Is there a gap in a qubit chain with the moves 0001 ↔ 0100 ↔ 1000 and 1011 ↔ 1110?

Each site of an infinite chain has the states |0⟩, |1⟩, and H = Σhᵢ, where hᵢ acts on 4 consecutive sites as P₁ + P₂ + P₃, with orthogonal projectors on
P₁: |0001⟩ − 2|0100⟩ + |1000⟩
P₂: |1011⟩ − |1110⟩
P₃: |0011⟩
Bound Δ, the infimum of the positive spectrum over all finite defects and domain walls between zero-energy states.

Lower bounds on the levels εₘ are rounded down.

The moves conserve the count N(1). Up to period 3, the repeating patterns on which no term acts are 0, 1 and 01.

On 5 sites, h₁+h₂ splits the strings on which it acts into connected classes:
00001 00010 00100 01000 10000: [[1,0,−2,1,0], [0,1,0,−2,1], [−2,0,4,−2,0], [1,−2,−2,5,−2], [0,1,0,−2,1]]/6, eigenvalues 0 (×3), 2/3, 4/3
00011 01001 10001 10100 11000: [[7,−2,1,0,0], [−2,4,−2,0,0], [1,−2,2,−2,1], [0,0,−2,4,−2], [0,0,1,−2,1]]/6, characteristic polynomial x²(x − 1)(36x² − 72x + 29), eigenvalues 0 (×2), (6 − √7)/6, 1, (6 + √7)/6
00110 (and 2 more with this spectrum): 1
01011 01110 (and 3 more with this spectrum): [[1,−1], [−1,1]]/2, eigenvalues 0, 1

On 7 sites, h₁+h₂+h₃+h₄ has these lowest classes:
0000001 0000010 0000100 0001000 0010000 0100000 1000000: [[1,0,−2,1,0,0,0], [0,1,0,−2,1,0,0], [−2,0,5,−2,−2,1,0], [1,−2,−2,6,−2,−2,1], [0,1,−2,−2,5,−2,0], [0,0,1,−2,−2,5,−2], [0,0,0,1,0,−2,1]]/6, characteristic polynomial x³(6x − 5)(3x − 4)(6x² − 11x + 2), eigenvalues 0 (×3), (11 − √73)/12, 5/6, 4/3, (11 + √73)/12
the 21 strings connected to 0000011: eigenvalues 0 (×5), 0.0141, 0.248, 0.336, 0.478, …
the 26 strings connected to 0000111: eigenvalues 0 (×6), 0.357, 0.381, 0.483, 0.570, …
the 13 strings connected to 0001111: eigenvalues 0 (×2), 0.167, 0.510, 0.761, 1 (×3), …
0010110 0011100 (and 2 more with this spectrum): [[1,−1], [−1,3]]/2, characteristic polynomial 2x² − 4x + 1, eigenvalues (2 − √2)/2, (2 + √2)/2
0011001 (and 8 more with this spectrum): 1
0101011 0101110 0111010 (and 5 more with this spectrum): [[1,−1,0], [−1,2,−1], [0,−1,1]]/2, eigenvalues 0, 1/2, 3/2
1011011 1011110 1110011 1110110 1111100: [[2,−1,−1,0,0], [−1,2,0,−1,0], [−1,0,3,0,0], [0,−1,0,2,−1], [0,0,0,−1,1]]/2, characteristic polynomial (x − 1)(16x⁴ − 64x³ + 76x² − 24x + 1), eigenvalues 0.0489, 0.412, 1, 1.59, …

Lower bounds. Let εₘ be the least nonzero level of m consecutive terms with open ends. Terms more than 3 apart commute, so their products are ≥ 0, and ‖h‖ ≤ 1. Squaring the block and adding its translates, as Knabe did, then gives Δ ≥ (mεₘ − 3²)/(m − 3), which no length below makes positive. A semidefinite program also looks for a γ for which H² − γH splits into positive m-term pieces and positive distant products, so Δ ≥ γ.
m | largest matrix | εₘ ≥ | in the class of | unknowns in the program | γ | seconds
4 | 26 | 0.0140 | 0000011 | 84 | fails (≈ −0.90) | 0.1
5 | 54 | 0.00360 | 00000011 | 481 | fails (≈ −0.75) | 0.4
6 | 115 | 0.00003 | 000000011 | – | not run | 0.09
7 | 222 | 0.000009 | 0000000111 | – | not run | 0.2

Upper bounds. H maps a finite defect in such patterns only to other shapes and positions of it, and any positive level among these is at least Δ (z is the Bloch phase per step, tried at ±1). A search of dozens of defects for low levels gave this example:
- …000 1 000… only hops, in steps of 1. On it 6H = 6 − 2z − 2z⁻¹ − 2z² − 2z⁻² + z³ + z⁻³. Its rank is 0 at z = 1 but 1 at z = −1. So a band rises continuously from zero, as about 0.17 times the squared change in wave number.

Hence Δ = 0, and no block of any length could give a positive bound.